3-state Potts model on the fcc lattice of corners and face centres, with J₁, J₁′ and J₂′

The infinite fcc lattice of corners and face centres consists of the integer points (x, y, z) with no odd coordinate (type A) or two (type B), with metric R² = x² + y² + z². Each site has one of 3 colours s, and H = Σ J δ(sᵢ, sⱼ), counting each pair once, with couplings labelled by symmetry class.

class | R² | example | pairs per site
1 | 2 | (0,0,0) to (1,1,0), A–B | 3
1′ | 2 | (1,1,0) to (1,0,1), B–B | 3
2′ | 4 | (0,0,0) to (2,0,0), A–A | 3/4

Bound the ground-state energy per site, E₀, for (J₁, J₁′, J₂′) = (−6, 3, 2), (−4, 3, 1) and (3, 2, 2).

With spatial averages P = ⟨δ(sᵢ, sⱼ)⟩, the energy per site is E = 3J₁P₁ + 3J₁′P₁′ + (3/4)J₂′P₂′. An inequality that holds in every state of a small cluster can be averaged over all the cluster's symmetry images. That makes it a linear constraint on these moments in any configuration, periodic or not. Below, a, b, c, … are the values on a cluster's sites, in order, and brackets give the classes of their pairs. Each step adds a constraint that the last optimum violates, and minimizes E again. The steps were picked from a wider search, with the final certificate known.

For (−6, 3, 2), E = −18P₁ + 9P₁′ + (3/2)P₂′. Term by term, E ≥ −18 at the moments (P₁, P₁′, P₂′) = (1, 0, 0).
On the equilateral triangle a (0,0,0), b (1,1,0), c (1,0,1) [ab, ac in class 1; bc in 1′], weights −1, 1, 1 give ⟨Σ N²⟩ = 3 − 4P₁ + 2P₁′ ≥ 1, or L₁ = 1 − 2P₁ + P₁′ ≥ 0. Here N is the total weight of the sites of one colour, and 3 integers with a given sum have the least Σ N² when as equal as possible. It was −1 at the last optimum; now linear programming gives E ≥ −9 at (1, 1, 0).
On the right triangle a (0,0,0), b (2,0,0), c (1,1,0) [ac, bc in 1; ab in 2′], weights 1, 1, −1 give ⟨Σ N²⟩ = 3 − 4P₁ + 2P₂′ ≥ 1, or L₂ = 1 − 2P₁ + P₂′ ≥ 0. It was −1, but (1/2, 0, 0) still reaches −9.
On the regular tetrahedron a (0,0,0), b (1,1,0), c (1,0,1), d (0,1,1) [ab, ac, ad in 1; bc, bd, cd in 1′], weights −1, 1, 1, 1 give ⟨Σ N²⟩ = 4 − 6P₁ + 6P₁′ ≥ 1+1, or L₃ = 1 − 3P₁ + 3P₁′ ≥ 0. It was −1/2; now E ≥ −17/2 at (2/3, 1/3, 1/3).
On a (0,0,0), b (2,0,0), c (1,1,0), d (0,2,0), e (1,0,1), f (0,1,1), g (2,1,1), k (1,2,1), with [ab] for δ(a, b), add these lines, whose means follow the arrows:
  −2([ac] + [ae] + [af] + [be] + [df]) − 3([bc] + [bg] + [cd] + [dk]) → −22P₁
  2([ce] + [cf] + [cg] + [ck] + [ef] + [eg] + [fk]) − [gk] → 13P₁′
  [ab] + [ad] → 2P₂′
  [bk] + [dg] − ([ag] + [ak]) → 0, in a further class 3, with R² = 6
Over 3⁸ states the least sum is −9, so L₄ = 9 − 22P₁ + 13P₁′ + 2P₂′ ≥ 0. It was −2/3; now E ≥ −33/4 at (3/4, 1/2, 1/2).
The certificate is E + 33/4 = (33/8)L₁ + (3/4)L₂ + (3/8)L₄, in which no term is negative. From above, a search of periodic cells suggests colour 1 at (0,0,0), (2,0,0), (1,1,0), (3,1,0), (0,2,0), (1,3,0), (3,3,0), (1,0,1), (3,0,1), (0,1,1), (0,3,1), (0,0,2), (1,0,3), (3,0,3), (0,1,3), (0,3,3); otherwise colour 2, with periods (4,0,0), (0,4,0), (0,0,4) (32-site cell). Per cell 72 of 96, 48 of 96 and 12 of 24 pairs are alike, which matches the optimum, so E₀ = −33/4.
Relative to the ordering energy (a uniformly random configuration’s energy minus this one’s), −5/2 + 33/4 = 23/4, the gap went 170%, 13%, 13%, 4.3%, 0, and dropping one constraint reopens it to 11% (L₁), 13% (L₂) or 4.3% (L₄). As P₁′ = 1/2 − (9/4)L₁ − (1/2)L₂ + (1/4)L₄, any configuration within ε of E₀ has 1/2 − (2/3)ε ≤ P₁′ ≤ 1/2 + (2/3)ε.

For (−4, 3, 1), E = −12P₁ + 9P₁′ + (3/4)P₂′. With L₁ to L₄, E ≥ −91/20 at (8/15, 1/5, 1/15).
On a (0,0,0), b (2,0,0), c (1,1,0), d (0,2,0), e (2,2,0), f (1,0,1), g (0,1,1), k (2,1,1), l (1,2,1), add:
  −3([af] + [ag] + [bf] + [bk] + [dg] + [dl] + [ek] + [el]) − 4([ac] + [bc] + [cd] + [ce]) → −40P₁
  4([cf] + [cg] + [ck] + [cl]) + 2([fg] + [fk] + [gl] + [kl]) → 24P₁′
  [ab] + [ad] + [be] + [de] → 4P₂′
Over 3⁹ states the least sum is −16, so L₅ = 4 − 10P₁ + 6P₁′ + P₂′ ≥ 0. It was −1/15; now E ≥ −9/2 at (2/3, 1/3, 2/3).
The certificate is E + 9/2 = (3/2)L₃ + (3/4)L₅. Take colour 1 at (0,0,0), (1,1,0), (0,1,1), (0,1,3); otherwise colour 2, with periods (2,0,0), (0,2,0), (0,0,4) (8-site cell). Per cell 16 of 24, 8 of 24 and 4 of 6 pairs are alike, which matches the optimum, so E₀ = −9/2.
Relative to the ordering energy, −3/4 + 9/2 = 15/4, the gap went 1.3%, 0, and dropping one constraint reopens it to 20% (L₃) or 1.3% (L₅). For general couplings the multipliers are −3J₁ − 3J₁′ − 3J₂′ on L₁, (2J₁ + 4J₁′ − J₂′)/2 on L₃ and 3J₂′/4 on L₅. Varying J₁′ alone, the proof holds for 9/4 ≤ J₁′ ≤ 3.

For (3, 2, 2), E = 9P₁ + 6P₁′ + (3/2)P₂′. With L₁ to L₅, E ≥ 0 at (0, 0, 0).
On the sites of L₃, unit weights give ⟨Σ N²⟩ = 4 + 6P₁ + 6P₁′ ≥ 4+1+1, or L₆ = −1 + 3P₁ + 3P₁′ ≥ 0. It was −1; now E ≥ 2 at (0, 1/3, 0).
On the tetrahedron a (0,0,0), b (2,0,0), c (1,1,0), d (1,0,1) [ac, ad, bc, bd in 1; cd in 1′; ab in 2′], unit weights give ⟨Σ N²⟩ = 4 + 8P₁ + 2P₁′ + 2P₂′ ≥ 4+1+1, or L₇ = −1 + 4P₁ + P₁′ + P₂′ ≥ 0. It was −2/3; now E ≥ 8/3 at (2/9, 1/9, 0).
On a (0,0,0), b (2,0,0), c (1,1,0), d (0,2,0), e (2,2,0), f (1,0,1), g (0,1,1), k (2,1,1), l (1,2,1), m (0,0,2), o (2,0,2), p (1,1,2), add:
  6([ac] + [af] + [ag] + [bc] + [bf] + [bk]) + 5([cd] + [ce] + [fm] + [fo]) + 4([dg] + [ek] + [gm] + [ko]) + 3([dl] + [el] + [mp] + [op]) → 84P₁
  5([cg] + [ck] + [cl] + [fg] + [fk] + [fp]) + 4[cf] + 3([gl] + [gp] + [kl] + [kp] + [lp]) → 49P₁′
  3([ab] + [ad] + [am] + [be] + [bo]) + [de] + [mo] → 17P₂′
Over 3¹² states the least sum is 26, so L₈ = −26 + 84P₁ + 49P₁′ + 17P₂′ ≥ 0. It was −17/9; now E ≥ 99/35 at (29/105, 2/35, 0).
On a cluster of 12 sites, optimized weights (not listed), checked on all 3¹² states, give L₉ = −14 + 42P₁ + 33P₁′ + 6P₂′ ≥ 0. It was −18/35; now E ≥ 54/19 at (7/57, 4/19, 6/19).
On the sites of L₈, add:
  5([ac] + [af] + [ag] + [bc] + [bf] + [bk]) + 4([cd] + [ce] + [fm] + [fo]) + 3([dg] + [ek] + [gm] + [ko]) + 2([dl] + [el] + [mp] + [op]) → 66P₁
  4([cf] + [cg] + [ck] + [cl] + [fg] + [fk] + [fp]) + 2([gl] + [gp] + [kl] + [kp] + [lp]) → 38P₁′
  2([ab] + [ad] + [am] + [be] + [bo]) + [de] + [mo] → 12P₂′
Over 3¹² states the least sum is 20, so L₁₀ = −10 + 33P₁ + 19P₁′ + 6P₂′ ≥ 0. It was −1/19; now E ≥ 510/179 at (80/537, 34/179, 44/179).
The certificate is E − 510/179 = (3/358)L₈ + (33/358)L₉ + (24/179)L₁₀. Take colour 1 at (0,0,0), (2,1,1), (1,2,1), (3,2,1), (2,3,1), (0,0,2), (2,1,3), (1,2,3), (3,2,3), (2,3,3); colour 2 at (2,0,0), (0,2,0), (2,2,0), (0,1,1), (0,3,1), (1,1,2), (3,1,2), (1,3,2), (3,3,2), (1,0,3), (3,0,3); otherwise colour 3, with periods (4,0,0), (0,4,0), (0,0,4) (32-site cell). Per cell 8 of 96, 24 of 96 and 10 of 24 pairs are alike, and the moments are (1/12, 1/4, 5/12), so 510/179 ≤ E₀ ≤ 23/8. The gap, (3/358)·(1/3) + (33/358)·(1/4) = 37/1432, comes from L₈ = 1/3 and L₉ = 1/4. The search did not close it.
Relative to the ordering energy, 11/2 − 23/8 = 21/8, the gap went 110%, 33%, 7.9%, 1.8%, 1.3%, 0.98%, and dropping one constraint widens it to 1.1% (L₈), 1.8% (L₉) or 1.3% (L₁₀). The simpler choice of colour 1 where 2x + z ≡ 0 mod 4; colour 2 for 2; otherwise colour 3 (8-site cell) has moments (0, 1/3, 2/3), so the certificate's nonzero terms are L₈ = 5/3, L₉ = 1 and L₁₀ = 1/3, and it lies (3/358)·(5/3) + (33/358)·1 + (24/179)·(1/3) = 27/179 above the lower bound.

The searches whose results were kept took 2 s.